Does a stack of two dielectric layers reflect at every angle up to 90°?

An infinite stack of period 1 has thicknesses d = 0.3 and 0.7 and permittivities ε = 2 and 20. Let ν be the period over the vacuum wavelength, and λ = (2πν)². Light that has angle θ in vacuum obeys −(p u′)′ = λ w u, with p = 1 and w = ε − sin²θ for TE waves, or p = 1/ε and w = 1 − sin²θ/ε for TM waves. The first gap runs from ν₁ to ν₂. Is any frequency in it for both polarizations and all θ ≤ 90°?

Bounds are rounded outwards (lower ones down, upper ones up). Percentages come from the printed numbers.

As θ grows w falls, so by min–max every edge rises, and only ν₂ at 0° and ν₁ at 90° matter. At 0° the two polarizations have the same bands, so start there with TE. The edges are the two lowest antiperiodic eigenvalues λⱼ = 1/xⱼ, and by Hadamard's theorem the period's transfer matrix has (2 + tr T)/4 = Π(1 − λxⱼ). A layer with r = d/p, m = wd and φ² = λrm multiplies (u, pu′) by [[cos φ, r sin φ/φ], [−λm sin φ/φ, cos φ]]. The running product T is a power series with exact rational coefficients, shown here cut short and rounded:

through layer | r | m | T₁₁ | T₁₂ | T₂₁ | T₂₂
1 | 0.3 | 0.6 | 1 − 0.09λ + 0.00135λ² | 0.3 − 0.009λ | −0.6λ + 0.018λ² | 1 − 0.09λ + 0.00135λ²
2 | 0.7 | 14 | 1 − 5.41λ + 5.1426λ² | 1 − 2.6853λ | −14.6λ + 27.085λ² | 1 − 9.19λ + 11.430λ²

The full, unrounded product has
(2 + tr T)/4 ≈ 1 − 3.65 λ + 4.143158 λ² − 1.818284 λ³ + 0.4198585 λ⁴ − 0.05972799 λ⁵ + …

The xⱼ are the Green's operator's eigenvalues, all positive, and Newton's identities give its traces sₙ = Σ xⱼⁿ:
s₁ = Σr Σm/4 = 1×14.6/4 = 3.65
s₂ ≈ 3.65 s₁ − 4.143158 × 2 ≈ 5.036184
s₃ ≈ 3.65 s₂ − 4.143158 s₁ + 1.818284 × 3 ≈ 8.714397
s₄ ≈ 3.65 s₃ − 4.143158 s₂ + 1.818284 s₁ − 0.4198585 × 4 ≈ 15.89915
s₅ ≈ 3.65 s₄ − 4.143158 s₃ + 1.818284 s₂ − 0.4198585 s₁ + 0.05972799 × 5 ≈ 29.85014

Since x₁ ≤ s₁, ν₁ ≥ 0.0833 (Lyapunov, Krein). The ratio sₙ/sₙ₋₁ bounds x₁ from below, being a weighted mean of the xⱼ. Likewise the roots of (s₃ − xs₂)(s₅ − xs₄) = (s₄ − xs₃)² are Ritz values, and bound x₁ and x₂ from below. From these s₂ to s₅, x² − 2.85190x + 1.77782 ≈ 0, so x₁ ≥ 1.9314 and x₂ ≥ 0.920. Each leaves less of s₅ for the other: x₁⁵ + x₂⁵ ≤ s₅, with x₂ ≤ x₁, gives x₁ ≤ 1.9636 and x₂ ≤ 1.25. The exact traces confirm all four. Without rounding, in terms of ν = 1/(2π√x), and ending at other traces, against a true gap of about 0.039174 (uncertified, from the roots of 2 + tr T):

last trace | ν₁ | ν₂ | share of the gap proved
1 | ≥ 0.0833 | ≥ 0.117 | none
2 | [0.106, 0.136] | ≥ 0.126 | none
3 | [0.110, 0.121] | ≥ 0.128 | 17.9%
4 | [0.1126, 0.1171] | [0.132, 0.271] | 38.0%
5 | [0.11357, 0.11452] | [0.142, 0.166] | 70.1%
6 | [0.113866, 0.113962] | [0.1505, 0.1549] | 93.3%
7 | [0.1138981, 0.1139065] | [0.15265, 0.15334] | 98.9%
8 | [0.1139010, 0.1139018] | [0.15300, 0.15312] | 99.8%
9 | [0.1139012, 0.1139014] | [0.153064, 0.153083] | 99.97%

For TM at 90°:

through layer | r | m | T₁₁ | T₁₂ | T₂₁ | T₂₂
1 | 0.6 | 0.15 | 1 − 0.045λ + 0.0003375λ² | 0.6 − 0.009λ | −0.15λ + 0.00225λ² | 1 − 0.045λ + 0.0003375λ²
2 | 14 | 0.665 | 1 − 6.8λ + 7.1113λ² | 14.6 − 25.155λ | −0.815λ + 1.7623λ² | 1 − 5.099λ + 4.4464λ²

The full, unrounded product has
(2 + tr T)/4 ≈ 1 − 2.97475 λ + 2.88943 λ² − 1.10827 λ³ + 0.225856 λ⁴ − 0.0284859 λ⁵ + …

s₁ = Σr Σm/4 = 14.6×0.815/4 = 2.97475
s₂ ≈ 2.97475 s₁ − 2.88943 × 2 ≈ 3.07028
s₃ ≈ 2.97475 s₂ − 2.88943 s₁ + 1.10827 × 3 ≈ 3.86279
s₄ ≈ 2.97475 s₃ − 2.88943 s₂ + 1.10827 s₁ − 0.225856 × 4 ≈ 5.01288
s₅ ≈ 2.97475 s₄ − 2.88943 s₃ + 1.10827 s₂ − 0.225856 s₁ + 0.0284859 × 5 ≈ 6.62407

From these s₂ to s₅, x² − 2.0733x + 0.97579 ≈ 0, so x₁ ≥ 1.3510 and x₂ ≥ 0.722. Then x₁ ≤ 1.4509 and x₂ ≤ 1.17. The exact traces confirm all four. Without rounding, in terms of ν = 1/(2π√x), and ending at other traces, against a true gap of about 0.02285:

last trace | ν₁ | ν₂ | share of the gap proved
1 | ≥ 0.0922 | ≥ 0.130 | none
2 | [0.120, 0.157] | ≥ 0.142 | none
3 | [0.127, 0.142] | ≥ 0.143 | 4.38%
4 | [0.1301, 0.1394] | [0.144, 0.381] | 20.1%
5 | [0.1321, 0.1370] | [0.147, 0.188] | 43.8%
6 | [0.13385, 0.13477] | [0.1537, 0.1607] | 82.8%
7 | [0.134204, 0.134303] | [0.1565, 0.1576] | 97.1%
8 | [0.1342428, 0.1342527] | [0.15701, 0.15716] | 99.6%
9 | [0.1342466, 0.1342477] | [0.157084, 0.157104] | 99.9%

So ν₁ at 90° lies in [0.1342466, 0.1342477] for TM, and nine traces likewise put it in [0.11697, 0.11698] for TE, against [0.153064, 0.153083] for ν₂ at 0°. Hence 0.1342477 < ν < 0.153064 is in the gap throughout, which is 48% of the gap proved at 0°.